19 electrons with spin and two valleys in a two-dimensional parabolic dot

N = 19 electrons with spin and two valleys have H = Σ½(pᵢ² + rᵢ²) + ΣV(rᵢⱼ) on ℝ², in oscillator units, with V = 4/r for each of 171 pair distances r. E is the ground-state energy.

Bounds are rounded outwards (lower ones down, upper ones up), and the constants in the tangent and Onsager bounds in the safe direction. Gaps come from the printed numbers.

Filling shells gives 4 × 1 + 8 × 2 + 7 × 3 = 41 for V = 0, of which 40 is internal. Keeping fractions x of the internal kinetic energy and y of the trap leaves 40√(xy).

Tangent: convexity in r² gives 1/r ≥ 3/(2 × 4.3) − r²/(2 × 4.3³). Over 171 pairs that uses 19 × 4/4.3³ ≤ 0.95590 of the trap, so E ≥ 1 + 40√0.04410 + 1026/4.3, at least 248.00.

Pairs: give them 0.9 of the kinetic energy and 0.99 of the trap, as 1.8p²/19 + 0.99r²/38 + 4/r each. Its levels are certified to be at least 1.4974 if even and 1.5028 if odd, and the Young diagram [4⁴,3] allows the most even pairs, (171 − 9)/2 = 81. So E ≥ 1 + 40√(0.1 × 0.01) + 81 × 1.4974 + 90 × 1.5028 ≥ 258.80. Giving them everything, as Hall and Post do, yields 259.28, which is better.

Onsager: centre a countercharge 19 on the centre of mass, ρ = 0, with surface density ∝ √(5.75² − ρ²). In the plane its potential is at least 14.25π(1 − ρ²/66.125)/5.75, and its self-energy is 108.3π/5.75. Spreading each electron on a sphere of radius 5.75/√57 costs at most √57/5.75. As field energy is positive, ΣV + 0.94194 × ½Σρᵢ² ≥ 4 × (88.756 − 24.948) up to rounding, so E ≥ 1 + 40√0.05806 + 255.232, at least 265.87.

From above, average the C(12, 7) determinants of least quanta at internal frequency Ω. By relative quanta q, with 1/r in units of √(πΩ/2):
q | pairs | ⟨1/r⟩ | product
0 | 4077/88 | 1 | 46.330
1 | 1535/22 | 1/2 | 34.886
2 | 639/22 | 1/2 | 14.523
3 | 245/11 | 3/8 | 8.352
4 | 315/88 | 3/8 | 1.342
The sum is 105.433, so the energy is 1 + 20(Ω + 1/Ω) + 528.563√Ω, and Ω = 0.18 gives E ≤ 339.97.

Relative to the shift 339.97 − 41, the gaps are 31% for the tangent, 27% for pairs and 25% for Onsager, so 265.87 ≤ E ≤ 339.97.

For other N:
N | free | tangent point | tangent bound | radius | Onsager | Ω | upper
9 | 14 | 3.4 | 68.29 | 4.55 | 64.65 | 0.21 | 93.87
18 | 38 | 4.25 | 226.21 | 5.65 | 240.65 | 0.18 | 310.04
20 | 44 | 4.4 | 270.69 | 5.85 | 292.12 | 0.17 | 370.89
38 | 112 | 5.4 | 802.78 | 7.2 | 932.04 | 0.15 | 1101.99